Weighted clusters for the spin-1/2 Heisenberg model on the doubled hexagonal close-packed lattice, J = (1, 1, 1)

Spins 1/2 sit on the infinite doubled hexagonal close-packed lattice (two copies, or layers, joined site by site). Its 3D cell has four sites (A1 to A4), and A1(1,0,0) is A1 shifted by (1,0,0) cells. Each cell's 26 bonds form three symmetry classes:
class 1, J₁ = 1: A1–A1(1,0,0), A1–A1(0,1,0), A1–A1(1,1,0), A2–A2(1,0,0), A2–A2(0,1,0), A2–A2(1,1,0), A3–A3(1,0,0), A3–A3(0,1,0), A3–A3(1,1,0), A4–A4(1,0,0), A4–A4(0,1,0), A4–A4(1,1,0) (in a layer, making sheets)
class 2, J₂ = 1: A1–A3, A1–A3(−1,0,0), A1–A3(0,1,0), A1–A3(0,0,−1), A1–A3(−1,0,−1), A1–A3(0,1,−1), A2–A4, A2–A4(−1,0,0), A2–A4(0,1,0), A2–A4(0,0,−1), A2–A4(−1,0,−1), A2–A4(0,1,−1) (in a layer, making separate nets)
class 3, J₃ = 1: A1–A2, A3–A4 (rungs, making dimers)
H = Σ J Sᵢ·Sⱼ counts each bond once, with ħ = 1. Bound the ground-state energy per site, e.

Bounds are rounded outwards (lower ones down, upper ones up), and a tiny safety margin can shift even round values. Unless stated otherwise, gaps and percentages come from the printed numbers.

Let c₁, c₂, c₃ be the means of ⟨S·S⟩ over each class. Then e = 3c₁ + 3c₂ + 0.5 c₃. Adding angular momenta shows c₃ ≥ −3/4 on a bond, 3c₁ ≥ −3/4 on a triangle (A1, A1(1,0,0), A1(1,1,0)) and 3c₁ + 6c₂ ≥ −7/4 on a triangular bipyramid (A1, A1(1,0,0), A1(0,−1,0), A3, A3(0,0,−1)). Multiplying by 0.5, 0.5 and 0.5 and summing gives e ≥ −1.6250.

Any state bounds e from above. These repeat a unit along the given cell vectors, perhaps with commuting or disjoint gates on top, so that interval arithmetic can evaluate them on the infinite lattice.
optimized unit | repeated by | e ≤
eight unentangled spins | (1,2,0) (1,0,0) (0,0,1) | −0.625 + 10⁻⁶
eight spins with 52 commuting gates exp(−iθSᶻSᶻ), one a bond, in local axes | (1,2,0) (1,0,0) (0,0,1) | −0.8017
one 16-site cluster | (2,0,0) (1,2,0) (0,0,1) | −0.7321
one 16-site cluster joined by four 4-site gates | (2,2,0) (1,0,1) (1,0,−1) | −0.7782

For Anderson's cluster bound, spread one cell's total couplings, 12 for c₁, 12 for c₂ and 2 for c₃, over the matching terms in a cluster, to make an operator W. Averaged over its symmetry copies, ⟨W⟩ = 4e in the ground state, so e ≥ λ/4 for its lowest eigenvalue λ. The weights can be tuned, and other terms added with weights that cancel over equivalent places, since neither changes that average. These are six of 49 clusters tried with tuned weights, each the best trade-off of bound and simplicity in its size range, except V, picked as a weaker contrast:
I, a class-1 triangle with three of its 26 neighbours: A1, A1(1,0,0), A1(0,−1,0), A2(1,0,0), A3, A3(0,0,−1)
II, a class-1 bond with six of its 20 neighbours: A1, A1(1,0,0), A1(0,−1,0), A1(1,1,0), A3, A3(0,0,−1), A2, A2(1,0,0)
III, a tetrahedron with seven of its 29 neighbours: A1, A3, A3(−1,0,0), A3(0,1,0), A2, A1(1,0,0), A1(−1,0,0), A1(0,1,0), A1(0,−1,0), A1(1,1,0), A1(−1,−1,0)
IV, a tetrahedron with eight of its 29 neighbours and one further site: A1, A3, A3(−1,0,0), A3(0,1,0), A1(0,0,1), A2, A2(0,0,1), A1(1,0,0), A1(−1,0,0), A1(0,1,0), A1(0,−1,0), A1(1,1,0), A1(−1,−1,0)
V, A1 with six of its 13 neighbours and six further sites: A1, A3, A3(−1,0,0), A3(0,1,0), A3(0,0,−1), A3(−1,0,−1), A3(0,1,−1), A4, A4(−1,0,0), A4(0,1,0), A4(0,0,−1), A4(−1,0,−1), A4(0,1,−1)
VI, A1 with its 13 neighbours and two further sites: A1, A2, A3, A3(−1,0,0), A3(0,1,0), A3(0,0,−1), A3(−1,0,−1), A3(0,1,−1), A1(0,0,1), A1(0,0,−1), A1(1,0,0), A1(−1,0,0), A1(0,1,0), A1(0,−1,0), A1(1,1,0), A1(−1,−1,0)

The table has certified lower bounds on e, with the number of free weights in brackets. The gap is from a row's best bound to the best trial state's energy, relative to that energy's magnitude, 0.8017.
cluster | sites | bonds by class | equal weights | tuned weights | added pair terms | added four-site terms | gap | seconds
I | 6 | 3+6+1 | −1.3751 | −1.3353 (2) | none free | −1.3265 (5) | 65% | <0.1
II | 8 | 6+6+2 | −1.7654 | −1.2518 (4) | −1.2451 (6) | −1.2093 (17) | 51% | 0.3
III | 11 | 15+9+1 | −1.4859 | −1.1037 (4) | none free | −1.0874 (17) | 36% | 0.8
IV | 13 | 15+12+2 | −1.3641 | −1.0935 (6) | −1.0890 (9) | −1.0739 (34) | 34% | 8
V | 13 | 12+6+6 | −1.3767 | −1.3767 (1) | −1.3765 (3) | −1.3765 (63) | 72% | 2
VI | 16 | 18+24+1 | −1.3784 | −1.0195 (5) | −0.9942 (7) | not run | 24% | 25
On VI, tuned weights close 62% of the gap from −1.3784 and added pair terms 4.4%. The 11 sites of III beat the 13 of V by 0.2891.

Number the sites of VI from 1 to 16. Each row's terms share its weight evenly.
for | terms | equal weight | mean in a ground state of that W | tuned weight
c₁ | 1–11, 1–12, 1–13, 1–14, 1–15, 1–16 | 4 | −0.005 | 7.97
c₁ | 3–4, 3–5, 4–5, 6–7, 6–8, 7–8 | 4 | −0.205 | 2.02
c₁ | 11–14, 12–16, 13–15 | 2 | −0.138 | 1.43
c₁ | 11–15, 12–13, 14–16 | 2 | −0.569 | 0.58
c₂ | 1–3, 1–4, 1–5, 1–6, 1–7, 1–8 | 3 | −0.029 | 7.53
c₂ | 3–9, 4–9, 5–9, 6–10, 7–10, 8–10 | 3 | −0.231 | 0
c₂ | 3–11, 3–14, 4–12, 4–16, 5–13, 5–15, 6–11, 6–14, 7–12, 7–16, 8–13, 8–15 | 6 | −0.171 | 4.47
c₃ | 1–2 | 2 | −0.727 | 2
Equal weights let c₁ be −0.569 on 11–15 but −0.005 on the equivalent 1–11. Tuning gives these two terms the weights 0.19 and 1.3, and both means become −0.140 in a mixture of the tuned W's lowest states. For total Sᶻ = 1, 2, 3, 4, 5, W's lowest levels are −4.0780, −4.0780, −4.0780, −4.0775, −3.8117, and no other sector goes below the least of them. With these rounded weights, interval Cholesky factorization proves W ≥ −4.0780, so e ≥ −1.0195.

That optimum still tells apart operators that the lattice makes equivalent. Added terms equalize the sets (a) and (b) in turn.
set | added terms | mean just before its turn | weight
(a) | S·S on 3–7, 3–8, 4–6, 4–8, 5–6, 5–7 | −0.034 | 1.55
(a) | S·S on 9–11, 9–12, 9–13, 9–14, 9–15, 9–16, 10–11, 10–12, 10–13, 10–14, 10–15, 10–16 | −0.135 | −1.55
(b) | S·S on 1–9, 1–10 | 0.132 | −1.16
(b) | S·S on 3–6, 4–7, 5–8 | 0.221 | 1.16
The eight earlier weights are now 8.44, 1.6, 1.25, 0.71, 8.31, 0.04, 3.65, 2. With this rounding, W ≥ −3.9779, so e ≥ −0.9945, a gain of 0.025. With unrounded weights, the two steps bring 29% and 71% of the gain. The table's −0.9942 comes from a separate certificate, with the weights tuned to seven decimals.

The best lower bound is the table's entry for VI with added pair terms, whose certificate isn't printed. So −0.9942 ≤ e ≤ −0.8017, which is 0.1767 to 0.3692 below the unentangled state's −0.625.
uncertified mean | optimum of cluster VI | best trial state | difference × coefficient in e
c₁ | −0.1424 | −0.1081 | 0.1029
c₂ | −0.1231 | −0.1081 | 0.0450
c₃ | −0.3956 | −0.3060 | 0.0448
The last column adds up to 0.1927, which differs from cluster VI's gap of 0.1925 owing to rounding.

Retuning cluster IV, without added terms, at other values of J₃ gives these bounds, beside its uncertified means:
J₃ | e ≥ | c₁ | c₂ | c₃
0.25 | −0.9789 | −0.14 | −0.17 | −0.20
0.5 | −1.0089 | −0.14 | −0.17 | −0.28
0.75 | −1.0476 | −0.14 | −0.17 | −0.34
1.25 | −1.1452 | −0.13 | −0.17 | −0.43
1.5 | −1.2018 | −0.12 | −0.16 | −0.47
2 | −1.3264 | −0.11 | −0.15 | −0.52